The ²R terms of g⁵ with a reversed quadrupole force: a test of Hund's first rule by pair counting

Five electrons occupy the 18 states of one l = 4 shell, without spin–orbit coupling. With n_λ the number of pairs of orbital angular momentum λ,
H = 79 n₀ − 100 n₁ − 46 n₂ − 53 n₃ + 23 n₄ + 31 n₅ + 72 n₆ − 2 n₇ − 38 n₈,
scaled and rounded from Coulomb repulsion on a sphere's surface, with the monopole part dropped and the quadrupole part reversed. Bound E, the lowest of the three ²R terms, and compare it with the term that Hund's rules pick.

Bounds are rounded outwards (lower ones down, upper ones up), the certificate's collected terms down, and the distance to Hund's term down. Gaps and percentages come from the printed numbers.

Hund's term ⁶N occurs once and contains the determinant with m = 4, 3, 2, 1, 0 up. That has n₁ = 1/3, n₃ = 127/99, n₅ ≈ 2.91 and n₇ ≈ 5.48, so, from the unrounded numbers, E(⁶N) ≈ −22.19.

Minimizing ⟨H⟩ over mean n_λ ≥ 0, under conditions that every state obeys, bounds E from below. Of the 10 pairs, spin 1/2 makes Y = n₁ + n₃ + n₅ + n₇ = S(S + 1)/2 + 3·5·3/8 = 6 triplets. L = 13 fixes X = 2 n₁ + 6 n₂ + 12 n₃ + 20 n₄ + 30 n₅ + 42 n₆ + 56 n₇ + 72 n₈ at 182 + 5·3·20 = 482. So E ≥ −421.8, at n₁ = 71/27, n₇ = 91/27 and n₈ = 4. The squares of the charge and spin multipoles of rank k ≤ 8 can't be negative: G_k = 5 + 2 Σ R_k n_λ ≥ 0 and G′_k = 15 + 2 (Σ_(λ odd) − 3 Σ_(λ even)) R_k n_λ ≥ 0, with the 6j symbol R_k = 9(−1)^λ{4 4 λ; 4 4 k}. With v particles unpaired (the seniority), the quasi-spin Casimir gives n₀ = (5 − v)(15 − v)/36. Only v = 5 occurs here, so n₀ = 0.

Each step imposes the violated condition that raises the bound most. Bounds come from the unrounded minima.
1. G′₁ = 15 + (60 n₀ − 19 n₁ + 51 n₂ − 14 n₃ + 30 n₄ − 5 n₅ − 3 n₆ + 8 n₇ − 48 n₈)/10 is −6.5 there. Imposing G′₁ ≥ 0 gives E ≥ −366.7, at n₁ = 73/36, n₂ ≈ 0.492, n₇ = 143/36 and n₈ ≈ 3.51. In its place, G₃ (which was −0.077) would give −420.5.
2. G₃ = 5 − (770 n₀ + 539 n₁ + 167 n₂ − 191 n₃ − 365 n₄ − 245 n₅ + 119 n₆ + 392 n₇ − 196 n₈)/385 is −0.31 there. Imposing G₃ ≥ 0 gives E ≥ −361.8, at n₁ ≈ 1.89, n₂ ≈ 0.492, n₃ ≈ 0.171, n₇ ≈ 3.94 and n₈ ≈ 3.51.
Now all 16 hold. For a certificate, subtract the conditions with rounded multipliers, collect terms, and give all 10 pairs the lowest coefficient:
H ≥ H − 9.038 G′₁ − 15.81 G₃ − 29.54 (Y − 6) − 1.251 (X − 482)
≥ 565.602 + 56.392 n₀ − 92.736 n₁ − 92.742 n₂ − 92.743 n₃ − 44.123 n₄ − 41.612 n₅ + 27.056 n₆ − 92.729 n₇ − 92.739 n₈
≥ 565.602 − 10·92.743 ≥ −361.9. The unrounded certificate, which isn't printed, proves the stronger −361.8.

The best ²R vector in 9 determinants, with n_λ ≈ 0, 0, 0.51, 0.95, 0.17, 1.21, 0.86, 3.84, 2.45, gives E ≤ −71.6. Its excess of 290.3 over −361.9 comes from the certificate's terms (multiplier times value in the unrounded state), led by 119.799·0.862 for n₆ (35.6%), 9.038·7.24 for G′₁ (22.5%), 51.131·1.21 for n₅ (21.3%), 15.81·3.25 for G₃ (17.7%) and 48.62·0.171 for n₄ (2.9%). The linear program (3 ms) leaves a gap of 587% of 49.4, that vector's distance to ⁶N. For O cubic in the fermion operators, O†O + OO† ≥ 0 has no three-body part. These T1 and T2 conditions (0.1 s) raise the bound to −246.0 (gap 353%).
So −223.9 ≤ E − E(⁶N) ≤ −49.4, with the lower bound from the run with T1 and T2, whose own certificate isn't printed. The trial state proves that ⁶N isn't the ground term.

Lower and upper bounds on the lowest term of each of these types, measured from ⁶N:
term | how many | linear program | + T1, T2 | at most
²L | 13 | −477.3 | −425.3 | −226.9
²M | 10 | −454.8 | −396.2 | −164.6
²N | 9 | −429.8 | −361.7 | −251.8
²O | 6 | −402.2 | −320.9 | −149.9
²Q | 5 | −372.2 | −274.4 | −115.8
²R | 3 | −339.7 | −223.9 | −49.4
²T | 2 | −304.7 | −169.6 | −51.3
²U | 1 | −263.9 | −111.1 | 29.0
²V | 1 | −219.4 | −46.8 | −15.8